The Hartree–Fock weight in triplet dichlorocarbene, from energy moments

Dichlorocarbene, CCl₂, lies in the yz plane, with z pointing from C along the bisector of its two equal bonds. It has C–Cl = 1.69 Å and ∠ClCCl = 128°. Ĥ is the Coulomb Hamiltonian of 14 electrons (26 more are frozen) in 10 orbitals: 7a₁² 6b₂² 2b₁² 8a₁² 2a₂² 7b₂² 9a₁¹ 3b₁¹ of Hartree–Fock (ROHF) in cc-pVDZ, and the 2 virtual combinations closest to the STO-3G space. Its rounded integrals define a finite-basis problem, not the continuum one. Energies are in mEh, with totals counted from E(ROHF) = −956.764 Eh. The spin-averaged Fock levels are 7a₁ −777 (70% on Cl), 6b₂ −620 (72% on Cl), 2b₁ −548 (89% on Cl), 8a₁ −547 (91% on Cl), 2a₂ −493 (100% on Cl), 7b₂ −479 (100% on Cl), 9a₁ −207 (84% on C), 3b₁ −122 (89% on C), 10a₁ 301 (53% on C) and 8b₂ 448 (59% on C). Percentages are uncertified weights of orbitals on sets of like atoms and, below, of vectors in excitations i → a of the ROHF determinant (only the largest are listed).

ψ is the lowest of 1748 ³B₁ states (in C₂v), with energy E₀. Bound w = |⟨Φ|ψ⟩|², for the ROHF determinant Φ, from its Lanczos coefficients a_k (diagonal) and b_k, which encode its energy moments, and a sharp floor under the second level. Bounds are rounded outwards. Widths are taken from the printed bounds; other table entries, intermediate steps and diagnostics use unrounded values.

As exceptions, (V/D)², the share of the variance and the share of the slack come from the printed numbers.

The second ³B₁ level (62% 8a₁ → 9a₁), rounded down, is β = 241. A verified Cholesky factorization of Ĥ − β plus a rank-one term proves that only ψ lies below it (this step needs the whole matrix, and is not timed below). So w is Φ's whole weight below 241. These are the heaviest excitations in ψ, each with the norm V and mean energy D of its part of ĤΦ, and the first-order weight (V/D)² (all uncertified):
excitation | coupling V | energy D | (V/D)² | weight in ψ
7a₁ 6b₂ → 10a₁ 8b₂ | 103 | 1739 | 0.0035 | 0.0038
7a₁ → 10a₁ | 36 | 785 | 0.0021 | 0.0026
6b₂² → 8b₂² | 87 | 1619 | 0.0029 | 0.0025
7a₁² → 10a₁² | 76 | 1600 | 0.0023 | 0.0021
6b₂ 2b₁ → 3b₁ 8b₂ | 64 | 1375 | 0.0022 | 0.0020

Their V² make up 51% of the variance, b₁² = 239.80². With a₁ = 0, Cantelli's inequality gives w ≥ 241²/(241² + 239.80²) ≈ 0.502. Next, a₂ = 1553.71, so the Ritz values are 776.855 ∓ √(776.855² + 239.80²) = −36.17 and 1589.88. As E₀ is below the first, averaging (Ĥ − 1589.88)² in Φ gives w ≤ (239.80² + 1589.88²)/1626.05² ≈ 0.978 (Gauss). For the other side, the pivots of the Lanczos matrix minus β start from d₁ = −241, with d₂ = 1553.71 − 241 + 239.80²/241 = 1551.3. Closing the chain with a* = β + b₂²/d₂ = 241 + 612.09²/1551.3 = 482.5 makes β an eigenvalue, with the levels −62, 241 and 1857.2 (Gauss–Radau) and the lowest eigenvector (1, −0.2585, 0.2906). No spectrum with these moments has less weight below β (Chebyshev–Markov–Stieltjes), so w ≥ 1/(1 + 0.2585² + 0.2906²) ≈ 0.868.

Repeating this for 10 steps (25 ms to find a_k and b_k), the lowest levels also enclose E₀ (Lehmann, Ritz). The last column uses the uncertified w = 0.96419:
k | a_k | b_k | d_k | a* | E₀ ≥ | E₀ ≤ | w ≥ | w ≤ | width/(1 − w)
1 | 0 | 240 | −241 | 2 | −238.7 | 0 | 0.502 | 1 | 14
2 | 1554 | 612 | 1551 | 483 | −62.0 | −36.1 | 0.868 | 0.978 | 3.1
3 | 2543 | 1312 | 2060 | 1076 | −46.2 | −39.7 | 0.937 | 0.972 | 0.98
4 | 2855 | 1503 | 1779 | 1510 | −43.3 | −40.8 | 0.953 | 0.969 | 0.45
5 | 3570 | 1558 | 2060 | 1419 | −42.25 | −41.37 | 0.9601 | 0.9668 | 0.19
6 | 3282 | 1634 | 1863 | 1673 | −41.92 | −41.56 | 0.9626 | 0.9658 | 0.089
7 | 3359 | 1717 | 1686 | 1991 | −41.82 | −41.65 | 0.9635 | 0.9652 | 0.047
8 | 3717 | 1715 | 1726 | 1944 | −41.777 | −41.703 | 0.96389 | 0.96473 | 0.023
9 | 3256 | 1416 | 1311 | 1769 | −41.762 | −41.730 | 0.96406 | 0.96446 | 0.011
10 | 3196 | 1679 | 1427 | 2217 | −41.757 | −41.742 | 0.96412 | 0.96433 | 0.0059

At k = 3, 78% of the slack is in the lower bound, whose spectrum puts 0.041 at 241. The true second level has 0.0022, and the heaviest excited levels have 0.0022 at 241 (62% 8a₁ → 9a₁), 0.0016 at 328 (73% 2b₁ → 3b₁) and 0.0012 at 604 (52% 7b₂ → 8b₂), uncertified. Lowering β to 100 or 15 would leave w ≥ 0.863 or 0.553. Knowing E₀ = −41.75 would give Eckart's w ≥ 241/282.75 ≈ 0.852, and Gordon's w ≤ 1/(1 + (41.75/239.80)²) ≈ 0.971, and then [0.951, 0.967] at k = 2, [0.9606, 0.9654] at k = 3 and [0.9629, 0.9649] at k = 4.

Varying ∠ClCCl, with new orbitals each time:
∠ClCCl | b₁ | a₂ | b₂ | β | w ≥ (Cantelli) | w at k = 2 | w later | heaviest excitation
90° | 230 | 1478 | 585 | 217 | 0.470 | [0.857, 0.978] | [0.9613, 0.9651] at k = 6 | 0.42% 7a₁ 6b₂ → 8b₂ 10a₁
120° | 238 | 1550 | 608 | 236 | 0.496 | [0.867, 0.979] | [0.9631, 0.9664] at k = 6 | 0.38% 7a₁ 6b₂ → 10a₁ 8b₂
128° | 240 | 1554 | 612 | 241 | 0.502 | [0.868, 0.978] | [0.9626, 0.9658] at k = 6 | 0.38% 7a₁ 6b₂ → 10a₁ 8b₂
140° | 243 | 1549 | 619 | 215 | 0.438 | [0.844, 0.978] | [0.9603, 0.9642] at k = 6 | 0.40% 7a₁ 6b₂ → 10a₁ 8b₂
160° | 249 | 1511 | 630 | 117 | 0.181 | [0.679, 0.975] | [0.9541, 0.9583] at k = 7 | 0.53% 7a₁ → 10a₁